Certifying the spin gap of a C₁₂H₈ hydrocarbon with two squares and one hexagon in the Hubbard model

The molecule is C₁₂H₈, with the SMILES C=C1C=C2C3=C(C=C3)C2=CC1=C. Its 12 carbons, numbered in that order, have one π orbital each, and the 14 bonds are 1–2–…–8, 9–10–11–12, 2–11, 4–9, 5–8 and 6–9. The Hamiltonian is H = −t Σ hᵢⱼ + U Σ nᵢ↑nᵢ↓, where hᵢⱼ = Σσ (c†ᵢσ cⱼσ + h.c.) hops along a bond. Here t = 1 and U = 4, so energies are in units of t.

For 12 π electrons in this finite lattice model, E(S) is the lowest energy with total spin S. Which spin lies lowest, and by how much?

Bounds are rounded outwards (lower ones down, upper ones up). Gaps and ratios come from the rounded numbers.

The Hückel levels are ±2.596, ±2, ±1.263, ±1.183, ±0.516 and 0 (twice), so 12 free electrons leave an open shell, with two in the two orbitals at 0. That level is spanned by |1⟩ − |3⟩ + |5⟩ − |7⟩ and |6⟩ − |8⟩ − |10⟩ + |12⟩, which share no atom. Atoms 1, 3, 5, 7, 9 and 11 form one sublattice, against six in the other, so Lieb's theorem gives S = 0, but not the size of the gap. The table has the first four of the seven possible spins.

S | multiplets | free electrons | E(S) ≤ (Lanczos vector)
0 | 226,512 | −15.12 | −7.288
1 | 382,239 | −15.12 | −7.120
2 | 196,625 | −14.08 | −6.650
3 | 44,044 | −11.72 | −5.629

The trial states suggest Δ = E(1) − E(0) ≈ 0.168, but a positive lower bound on Δ needs a lower bound on E(1) above −7.288. We minimize ⟨H⟩ over moments for which ⟨A†B⟩ is a positive semidefinite matrix, and verify the dual solution in interval arithmetic. The sector enters as ⟨A†Z⟩ = 0 for Z = Σnᵢ − 12 and the total Sᶻ − S and S⁺, which annihilate a multiplet's top state. Moments are averaged over particle–hole conjugation and the symmetry (1↔12, 2↔11, 3↔10, 4↔9, 5↔6, 7↔8). Rung 0 draws A and B from 1, cᵢσ, nᵢ, nᵢ↑nᵢ↓, cᵢ↑cᵢ↓ and the spins Sᵢ, and each later rung adds a family, all together with adjoints, spin-rotated images and i ↔ j.

rung | added | moments | seconds | E(0) ≥ | E(1) ≥ | Δ ≥ | Δ ≤
0 | – | 171 and 294 | 0.2 | −15.116 | −15.116 | −7.828 | 7.996
1 | nᵢ↓cᵢ↑ on the 12 atoms | 222 and 396 | 0.2 | −8.607 | −8.324 | −1.036 | 1.487
2 | Sᶻᵢcⱼ↑ + S⁻ᵢcⱼ↓ on the 14 bonds | 447 and 874 | 1.1 | −7.861 | −7.697 | −0.409 | 0.741
3 | Sᶻᵢcₖ↑ + S⁻ᵢcₖ↓ on the 18 pairs i, k two bonds apart | 986 and 1989 | 7.1 | −7.621 | −7.502 | −0.214 | 0.501
4 | nᵢcⱼ↑ on the 14 bonds | 1513 and 3102 | 30 | −7.607 | −7.485 | −0.197 | 0.487
5 | c†ᵢσ cⱼσ′ and cᵢσ cⱼσ′ on the 14 bonds | 1800 and 3684 | 46 | −7.606 | −7.479 | −0.191 | 0.486

No rung proves Δ > 0: the last leaves 0.359 between the bounds on E(1), which is 2.1 times the expected gap. The differences of each rung's two lower bounds, 0.283, 0.164, 0.119, 0.122 and 0.127 from rung 1 on, are only estimates. At rung 3, a rotation-invariant mixture with only ⟨S²⟩ ≥ 2 has 986 moments and gives E(1) ≥ −7.607, a loss of 0.105. Keeping Sᶻ = 1 but dropping the condition on S⁺ gives −7.502, with no loss at these digits.

Some uncertified moments at rung 5, beside the symmetry-averaged trial states', are:

moment | S = 0, optimum | S = 0, trial | S = 1, optimum | S = 1, trial
⟨Sᶻ₁⟩ | 0.000 | 0.000 | 0.223 | 0.220
⟨Sᶻ₂⟩ | 0.000 | 0.000 | −0.026 | −0.041
⟨Sᶻ₃⟩ | 0.000 | 0.000 | 0.117 | 0.151
⟨Sᶻ₄⟩ | 0.000 | 0.000 | −0.003 | −0.014
⟨Sᶻ₅⟩ | 0.000 | 0.000 | 0.098 | 0.098
⟨Sᶻ₇⟩ | 0.000 | 0.000 | 0.092 | 0.087
⟨h₁₂⟩ | 1.070 | 1.122 | 0.986 | 1.020
⟨h₂₃⟩ | 0.878 | 0.808 | 0.920 | 0.897
⟨h₂,₁₁⟩ | 0.706 | 0.682 | 0.729 | 0.675
⟨h₃₄⟩ | 1.058 | 1.059 | 1.000 | 0.937
⟨h₄₅⟩ | 0.816 | 0.748 | 0.823 | 0.827
⟨h₄₉⟩ | 0.698 | 0.695 | 0.729 | 0.717
⟨h₅₆⟩ | 0.557 | 0.558 | 0.538 | 0.489
⟨h₅₈⟩ | 0.898 | 0.865 | 0.881 | 0.868
electrons per orbital at −1.183 | 1.766 | 1.727 | 1.754 | 1.715
electrons per orbital at −0.516 | 1.560 | 1.504 | 1.474 | 1.457
electrons per orbital at 0.000 | 1.000 | 1.000 | 1.000 | 1.000
electrons per orbital at 0.516 | 0.440 | 0.496 | 0.526 | 0.543

For other values of U the first rungs give these lower bounds on Δ.

U | E(0) ≤ | E(1) ≤ | difference | rung 1 | rung 2 | rung 3
1 | −12.490 | −12.456 | 0.034 | −0.199 | −0.089 | −0.043
2 | −10.342 | −10.247 | 0.095 | −0.546 | −0.219 | −0.119
8 | −4.287 | −4.150 | 0.137 | −1.135 | −0.445 | −0.175
16 | −2.271 | −2.196 | 0.075 | −0.775 | −0.288 | −0.073